A Coulomb centre in an anisotropic trap

A particle in three dimensions has H = p₁² + (4/9)p₂² + 4p₃² − 4/r + 4z², with ħ = 1 and momenta p₁, p₂, p₃ along x, y, z. Enclose its lowest energy E₀.

Bounds are rounded outwards (lower ones down, upper ones up). Gaps and percentages come from the rounded numbers as printed.

Split the coefficient of pᵢ² as sᵢ² + tᵢ². Expanding Σ‖(sᵢ∂ᵢ + κxᵢ/r)ψ‖² ≥ 0 gives Σsᵢ²pᵢ² ≥ (κ/r)Σsᵢ(1 − xᵢ²/r²) − κ², and the last sum is at least that of the two smallest sᵢ, so κ can be set to cancel the Coulomb term. The rest of each kinetic term goes to the trap, as t²p² + w²x² ≥ tw.

All of the kinetic energy: s = (1, 2/3, 2) needs κ = 4/(2/3 + 1) = 12/5, so E₀ ≥ −144/25 = −5.76.

One share for all axes: s = (24/25, 16/25, 48/25) leaves t = (7/25, 14/75, 14/25), and needs κ = 4/(16/25 + 24/25) = 5/2, so E₀ ≥ −25/4 + 28/25 = −513/100 = −5.13.

A share for each axis: s = (1, 2/3, 6/5) leaves t = (0, 0, 8/5), and needs κ = 4/(2/3 + 1) = 12/5, so E₀ ≥ −144/25 + 16/5 = −64/25 = −2.56.

A radial state sees the averages over the axes, (49/27)(−∇² + V) with V = 36r²/49 − 108/(49r); call the bracket's lowest level ε. Take ψ = (1 + 3r/2)φ with φ = e^(−9r/4), so that ψ′/φ = −27r/8 − 3/4. Averaging over the normalized φ², ⟨rⁿ⁺¹⟩/⟨rⁿ⟩ = 2(n + 3)/9, so ⟨1/r⟩ = 9/4, ⟨r⟩ = 2/3, ⟨r²⟩ = 16/27, ⟨r³⟩ = 160/243 and ⟨r⁴⟩ = 640/729. Then
  norm = ⟨9r²/4 + 3r + 1⟩ = 4/3 + 2 + 1 = 13/3
  kinetic = ⟨729r²/64 + 81r/16 + 9/16⟩ = 27/4 + 27/8 + 9/16 = 171/16
  potential = ⟨81r⁴/49 + 108r³/49 + 36r²/49 − 243r/49 − 324/49 − 108/(49r)⟩ = 640/441 + 640/441 + 64/147 − 162/49 − 324/49 − 243/49 = −727/63
and ε ≤ (171/16 − 727/63)/(13/3) = −859/4368 < −0.19. Hence, from the unrounded value, E₀ ≤ (49/27)ε ≤ −6013/16848 < −0.35.

So −2.56 ≤ E₀ ≤ −0.35, a gap of 42% of the kinetic energy (5.22). Numerically (uncertified) E₀ ≈ −0.920. On the same scale the lower bounds −5.76, −5.13 and −2.56 miss it by 93%, 81% and 31%, and the upper by 11%.